A wire network of four cells at flux 1/12 per square

1 2 2 ·
3 3 4 4
3 3 4 4

Equal digits mark the unit squares of one cell, and thin wires follow the cells' outlines. With f = 1/12 flux quanta per square, bound the lowest eigenvalue λ of (−i d/ds − a)², where a is the vector potential along a wire and junctions are Kirchhoff. In a superconductor, λ sets the Little–Parks shift of Tc.

Bounds are rounded outwards (lower ones down, upper ones up). Percentages come from the printed bounds.

From the picture's lower left corner, the junctions are at A(1, 3), B(0, 2), C(1, 2), D(2, 2), E(3, 2), F(2, 0). A ring of length P whose flux is δ from an integer costs at least (2πδ/P)². Share out each wire's kinetic energy among rings:

cells enclosed | wires | P | flux | level | share | share×level ≥
1 | AB AC BC | 4 | 1/12 | π²/576 | 3/10 | 0.0051
4 | DE DF EF | 8 | 1/3 | π²/144 | 3/10 | 0.0205
1, 2 | AB AE BC CD DE | 8 | 1/4 | π²/256 | 2/5 | 0.0154
1, 3 | AB AC BF CD DF | 10 | 5/12 | π²/144 | 3/10 | 0.0205
2, 3 | AC AE BC BF DE DF | 12 | 1/2 | π²/144 | 1/5 | 0.0137
2, 4 | AC AE CD DF EF | 12 | 1/2 | π²/144 | 1/5 | 0.0137
3, 4 | BC BF CD DE EF | 12 | 2/3 | π²/324 | 1/10 | 0.0030

No wire's shares may exceed 1 in all, and each wire collects share×level from every ring through it. The phase θ is for later.

wire | cells beside it | ℓ | θ = 2πf∫x dy | share used | cost per probability
AB | 1 | 2 | 0 | 1 | 0.0051 + 0.0154 + 0.0205 = 0.0410
AC | 1, 2 | 1 | −π/6 | 1 | 0.0051 + 0.0205 + 0.0137 + 0.0137 = 0.0530
AE | 2 | 3 | −π/2 | 4/5 | 0.0154 + 0.0137 + 0.0137 = 0.0428
BC | 1, 3 | 1 | 0 | 1 | 0.0051 + 0.0154 + 0.0137 + 0.0030 = 0.0372
BF | 3 | 4 | 0 | 3/5 | 0.0205 + 0.0137 + 0.0030 = 0.0372
CD | 2, 3 | 1 | 0 | 1 | 0.0154 + 0.0205 + 0.0137 + 0.0030 = 0.0526
DE | 2, 4 | 1 | 0 | 1 | 0.0205 + 0.0154 + 0.0137 + 0.0030 = 0.0526
DF | 3, 4 | 2 | −2π/3 | 1 | 0.0205 + 0.0205 + 0.0137 + 0.0137 = 0.0684
EF | 4 | 5 | −4π/3 | 3/5 | 0.0205 + 0.0137 + 0.0030 = 0.0372

The cheapest wire bounds the whole, so λ ≥ 0.0372, set by BC, BF and EF. From above, London's trial state has constant modulus. If its phase winds (0, 0, 0, 0) times around the cells, its loop currents 2πj obey Kirchhoff's equations, with lengths as resistances and winding − flux as the source:

4j₁ − j₂ − j₃ = −1/12
−j₁ + 6j₂ − j₃ − j₄ = −1/6
−j₁ − j₂ + 8j₃ − 2j₄ = −1/3
−j₂ − 2j₃ + 8j₄ = −1/3

Thus j ≈ (−0.054069, −0.060151, −0.072790, −0.067383), and Σj×(right side) ≈ 0.06126. Times 4π², over the total length 20, this gives λ ≤ 0.1210. The windings (0, 0, 1, 0) give the next-lowest value, 0.1218.

Solving on each wire gives an exact count. The levels below k² number Σ⌊kℓ/π⌋ plus the negative pivots of the Hermitian matrix with diagonal Σ cot kℓ and off-diagonals −Σexp(iθ)/sin kℓ.

Here every kℓ is below π, so only the pivots count.

k | pivots, A to F | count
0.2959 | 5.58, 4.60, 3.49, 4.68, 0.024, 0.039 | 0
0.296 | 5.58, 4.60, 3.49, 4.68, 0.021, −0.114 | 1

The count gives 0.087556 ≤ λ ≤ 0.087616. The rings reach 42% of that upper bound, and London's exceeds it by 38%.

The three methods at this and other fields:

flux f | rings' bound, best shares | λ | London's bound | windings
1/20 | 0.0269 | 0.0420 to 0.0421 | 0.0436 | (0, 0, 0, 0)
1/12 | 0.0383 | 0.087556 to 0.087616 | 0.121 | (0, 0, 0, 0)
1/10 | 0.0414 | 0.0909 to 0.0910 | 0.118 | (0, 0, 1, 0)
1/5 | 0.0348 | 0.0732 to 0.0733 | 0.0952 | (0, 0, 1, 1)
3/10 | 0.0340 | 0.0785 to 0.0786 | 0.104 | (0, 1, 1, 1)
2/5 | 0.0425 | 0.136 to 0.137 | 0.176 | (0, 1, 2, 1)
1/2 | 0.0357 | 0.0521 to 0.0522 | 0.137 | (0, 1, 2, 2)